Boundary terms in a cluster bound for the spinless t–V model on the zigzag ladder at n = 1/2

Spinless fermions move on an infinite one-dimensional lattice. The bonds are of two types:
  α (first neighbours): j–(j+1), with t = 1, V = 1
  β (second neighbours): j–(j+2), with t = 0.5, V = 0.5
Each site has four bonds.

  H = Σ_bonds [−t T_ij + V q_i q_j],

with T_ij = c†_i c_j + h.c. and q_i = n_i − ½. There are n = 1/2 fermions per site, and e is the ground-state energy per site.

Take 9 consecutive sites, numbered 1 to 9. Which equalities between the means of equivalent operators raise its lower bound on e most, starting from equal weights?

Bounds are rounded outwards (lower ones down, upper ones up). Gaps and percentages come from the printed numbers.

Averaging a ground state over the lattice's symmetries keeps its energy and gives equivalent terms equal means. So if a cluster operator h has the same total coefficient, for each type of term, as one cell of H − μ Σ q_i, then e = ⟨h⟩, which is at least the lowest level λ of h over all sectors of particle number. Each bound has its own best μ, and a cluster's means refer to a mixture of the lowest states of h with the right density. The cluster has the bonds α 12 23 34 45 56 67 78 89, β 13 24 35 46 57 68 79. Equal weights give
  h = −0.125(T_12 + T_23 + T_34 + T_45 + T_56 + T_67 + T_78 + T_89) − (1/14)(T_13 + T_24 + T_35 + T_46 + T_57 + T_68 + T_79) + 0.125(q_1 q_2 + q_2 q_3 + q_3 q_4 + q_4 q_5 + q_5 q_6 + q_6 q_7 + q_7 q_8 + q_8 q_9) + (1/14)(q_1 q_3 + q_2 q_4 + q_3 q_5 + q_4 q_6 + q_5 q_7 + q_6 q_8 + q_7 q_9) − μ[(1/9)(q_1 + q_2 + q_3 + q_4 + q_5 + q_6 + q_7 + q_8 + q_9)],
and e ≥ −0.7911 at μ ≈ 0.96. The largest sector has 126 states. Some of the means that should agree are (uncertified)
  T_12 0.759, T_23 0.559, T_34 0.685, T_45 0.597;
  q_1 q_2 −0.163, q_2 q_3 −0.082, q_3 q_4 −0.124, q_4 q_5 −0.098;
  T_13 0.010, T_24 0.098, T_35 0.044, T_46 0.040;
  q_1 0.149, q_2 −0.084, q_3 −0.036, q_4 −0.021, q_5 −0.016.

Upper bounds come from trial states. Uncorrelated sites, filled at random, have energy 0. A Hartree–Fock state with about equal densities on all sites gives e ≤ −0.7379. Matrix-product states of bond dimension 16 and 40 give e ≤ −0.7422 and −0.7423. A gap is the distance from a lower bound to −0.7423, relative to the energy 0.7423 gained over the uncorrelated sites.

If operators F and G are equivalent in the lattice, a multiple of F − G may be added to h, and the best one forces ⟨F⟩ = ⟨G⟩. Below, operators are averaged over the permutations generated by (1 9)(2 8)(3 7)(4 6). For the five types of operator whose means disagree most, among simple ones on up to three orbitals, imposing just the most violated relation gives
  q_1 − q_2, with mean 0.233: e ≥ −0.7824;
  T_12 − T_23, with mean 0.200: e ≥ −0.7876;
  q_1 T_23 − q_2 T_34, with mean 0.169: e ≥ −0.7828;
  q_1 T_67 − q_2 T_78, with mean 0.150: e ≥ −0.7832;
  q_1 T_78 − q_2 T_89, with mean 0.148: e ≥ −0.7839.
Each step below makes such trials and keeps the best, reoptimizing all coefficients.
step | F | G | ⟨F⟩, ⟨G⟩ before | both after | lower bound | its rise as a share of the starting gap
1 | q_1 | q_2 | 0.149, −0.084 | 0.020 | −0.7824 | 18%
2 | T_12 | T_23 | 0.827, 0.507 | 0.647 | −0.7741 | 17%
3 | q_2 | q_3 | 0.048, −0.102 | 0.006 | −0.7669 | 15%
4 | T_25 | T_14 | −0.182, −0.338 | −0.243 | −0.7637 | 6.6%
5 | T_35 | T_24 | 0.073, −0.039 | 0.014 | −0.7620 | 3.5%
6 | T_16 | T_27 | 0.244, 0.129 | 0.173 | −0.7610 | 2.0%
7 | q_1 T_23 | q_4 T_56 | 0.027, −0.056 | −0.006 | −0.7596 | 2.9%
8 | T_13 | T_24 | 0.051, −0.008 | 0.007 | −0.7582 | 2.9%
9 | T_17 | T_28 | 0.023, −0.029 | 0.001 | −0.7579 | 0.6%

At step 3 the largest mismatch, 0.200 between T_36 and T_14, would have gained 0.0041, against 0.0072 for the one kept. Steps 4, 6, 7 and 9 bring in operators that h did not contain. Rounded to three decimals, the final certificate, at μ = 1.059, adds to h
  0.143(q_1 − q_2) + 0.104(T_12 − T_23) + 0.131(q_2 − q_3) + 0.051(T_25 − T_14) + 0.01(T_35 − T_24) + 0.042(T_16 − T_27) + 0.063(q_1 T_23 − q_4 T_56) + 0.041(T_13 − T_24) + 0.012(T_17 − T_28).
With 0, 1, 2, … fermions the lowest levels are about 0.90, 0.20, −0.39, −0.713, −0.758, −0.758, −0.732, −0.61, −0.45, −0.15. The proved minimum gives e ≥ −0.7580. A separate certificate, not shown, has less rounded coefficients, and its own minimum over all particle numbers gives −0.7579.

Optimizing the weights of H's terms imposes 16 relations and gives −0.7560. Whole families add to that:
family | more relations | lower bound | share of that gap closed
+ q_k q_i q_j | 28 | −0.7558 | 1.5%
+ T_ij | 6 | −0.7559 | 0.7%
+ the families on up to two orbitals together | 12 | −0.7559 | 0.7%
+ the families on up to three orbitals together | 124 | −0.7557 | 2.2%
The single families' largest mismatches at the optimized weights are q_2 q_4 q_5 0.001 against q_1 q_2 q_4 −0.0004; T_17 0.007 against T_28 −0.008.
The family q_i q_j, with six relations, gains next to nothing alone and has no row. The last row includes 84 relations from families that were not tried alone. The last row took 1 s from a warm start, and the nine chosen relations reach 94% of its gain over their starting point.

The gap 0.0134 of the best bound splits among the terms of H by the difference of their uncertified means:
term | coefficient per site | mean in the bound | in the best trial state | part of the gap
T_ij on α bonds | −1 | 0.64413 | 0.63265 | 0.01148
q_i q_j on α bonds | 1 | −0.11386 | −0.11166 | 0.00220
T_ij on β bonds | −0.5 | 0.00035 | 0.00109 | −0.00037
q_i q_j on β bonds | 0.5 | 0.00512 | 0.00495 | −0.00009
These approximate parts add up to 0.01322.

Result: −0.7557 ≤ e ≤ −0.7423, a gap of 1.8%. The lower bound comes from adding the families on up to three orbitals together, by a separate certificate that is not shown.